The lowest ²D level of Fe²³⁺, by projecting the repulsion

Fe²³⁺ has three electrons around a clamped point nucleus of charge Z = 26. In the continuum, H = Σᵢ(pᵢ²/2 − 26/rᵢ) + Σᵢ<ⱼ 1/rᵢⱼ hartree. The sector ²D has spin 1/2, L = 2 and even parity, with multiplets at E₁ ≤ E₂ ≤ …. Enclose E₁.

Bounds and ranges are rounded outwards (lower ends down, upper ends up), with the blocks' levels rounded down. The shares kept and each step's gap come from the printed numbers.

Without repulsion the orbitals lie at −338/n², and ²D begins with 1s²3d at −713.556; 1s²4d at −697.125. So E₁ ≥ −713.556. As Z → ∞ the lowest level becomes 1s²3d. The hydrogenic Slater integrals of 1s²3d, in units of Z, are F⁰ = 5/8 for 1s²; F⁰ = 1819/16384, G² = 81/65536 for 1s3d.

For a projector P on pair functions, Cauchy–Schwarz gives 1/r₁₂ ≥ P(P r₁₂ P)⁻¹P (Bazley). With a single function this replaces ⟨1/r₁₂⟩ by 1/⟨r₁₂⟩. At Z = 26 the three pairs of 1s²3d ²D are:
pair | number | ⟨1/r₁₂⟩ | ⟨r₁₂⟩ | share kept
1s² ¹S | 1 | F⁰ = 16.25 | 0.08413 | 73%
1s3d ³D | 3/2 | F⁰ − G²/5 = 2.880 | 0.4082 | 85%
1s3d ¹D | 1/2 | F⁰ + G²/5 = 2.893 | 0.4081 | 85%
Summed over pairs, that keeps 16.8 of a repulsion of 22.0.

Let P cover all pairs from 1s, 3d, so that an electron outside this set feels no repulsion. Lower all omitted orbitals of each l to the first of them, written for instance ≥4d (Fox). This comparison Hamiltonian splits into blocks. The inner block, with all three in the set, has four states, starting at −696.770. The others have infinitely degenerate levels. Here are the lowest few, one for each symmetry of the core, which is named by its largest component:
1s² ¹S + ≥4d: −664.115 − 338/16 ≥ −685.240
1s + ≥2p, ≥2p: −338.000 − 338/4 − 338/4 ≥ −507.000
No such block undercuts −696.770, so E₁ ≥ −696.770.

Next we add hydrogenic shells or compact orbitals r^(l+j) exp(−52r), j = 0, 1, …, whose one-electron levels are also replaced by lower bounds. Compact (1,1) means one s and one p in all. At each step E₁ lies above the lesser of the two block columns, and below full CI in the same orbitals, all verified in interval arithmetic. Gaps are relative to 21.660, the best CI energy's rise above −713.556, and times leave out the integrals and the other moves.
step | added | states | inner block's lowest level | lowest other block | CI | gap | seconds | other moves tried, and their gaps
1 | 1s, 3d | 4 | −696.770 | ¹S + ≥4d at −685.240 | −691.538 | 24% | 0.04 | –
2 | compact (1,1) | 13 | −693.717 | ¹S + ≥4d at −682.186 | −691.605 | 9.8% | 0.02 | 4d: 23%
3 | compact (2,2,1) | 80 | −693.103 | ¹S + ≥4d at −681.598 | −691.673 | 6.6% | 0.02 | 4d: 8.1%
4 | 4d | 148 | −692.891 | ¹S + ≥5d at −673.993 | −691.816 | 5.0% | 0.04 | compact (3,3,2,1): 5.4%; 4f: 6.6%
5 | compact (3,3,2,1) | 500 | −692.660 | ¹S + ≥5d at −673.823 | −691.837 | 3.8% | 0.09 | 5d: 4.6%; 4f: 4.9%
6 | compact (5,4,3,2) | 1336 | −692.499 | ¹S + ≥5d at −673.737 | −691.848 | 3.0% | 0.1 | 5d: 3.4%; 4f: 3.8%
7 | compact (7,6,5,4,3) | 6528 | −692.271 | ¹S + ≥5d at −673.642 | −691.867 | 1.9% | 0.5 | 5d: 2.7%; 4f: 3.0%
8 | 5d | 7554 | −692.237 | ¹S + ≥6d at −669.511 | −691.886 | 1.6% | 0.6 | 4f: 1.8%
9 | 6d | 8694 | −692.223 | ¹S + ≥7d at −667.020 | −691.892 | 1.5% | 0.6 | 4f: 1.6%
10 | 7d | 9958 | −692.216 | ¹S + ≥8d at −665.404 | −691.896 | 1.5% | 1 | 4f: 1.5%
Thus −692.216 ≤ E₁ ≤ −691.896, from step 10.

These diagnostics are uncertified, and use unrounded values. The last CI state's repulsion of 21.3 comes mainly from the pair symmetries below. The fourth column is the share that the projection misses in each step's own CI state. The last is how far the lowest inner level, whichever state that then is, falls if this symmetry's repulsion is dropped.
symmetry | pairs | repulsion | missed at steps 1–10 | fall
¹S | 1.00 | 15.9 | 27%, 6.6%, 3.4%, 3.4%, 2.5%, 1.9%, 1.3%, 1.3%, 1.3%, 1.3% | 15.9
³D | 1.50 | 4.02 | 15%, 15%, 14%, 7.9%, 6.2%, 4.4%, 1.9%, 1.4%, 1.3%, 1.2% | 4.05
¹D | 0.50 | 1.34 | 15%, 15%, 14%, 8.1%, 6.2%, 4.5%, 1.9%, 1.5%, 1.3%, 1.2% | 1.33
In all 0.28 is missed, 77% of it in ¹S pairs, against a last gap of 0.320. Traces aside, the CI state (in brackets, the inner block's) has 2.000 (2.000) s and 1.000 (1.000) d electrons, and in unscreened orbitals it includes 98.9% (98.9%) 1s²3d and 0.90% (0.77%) 1s²4d.

The ²D continuum starts at the lowest ¹S level of Fe²⁴⁺, which a separate calculation puts in [−659.91, −659.90]. So E₁ is bound by 31.98 to 32.32 hartree (870.2 to 879.5 eV). With the inner block's next level in place of its lowest, the lower bound on E₂ first clears −691.896 at step 1, with −685.240, and reaches −678.221 at step 10, which proves E₂ − E₁ ≥ 13.675.

Beyond first order, Δ = E₁ + (19/18)Z² − 0.84680Z lies in [−0.678, −0.357]. Projection and CI at other charges give:
Si¹¹⁺, Z = 14 (1s, 3d–7d + 25 compact): E₁ in [−195.562, −195.396], Δ in [−0.529, −0.362]
Ar¹⁵⁺, Z = 18 (1s, 3d–7d + 25 compact): E₁ in [−327.336, −327.118], Δ in [−0.579, −0.360]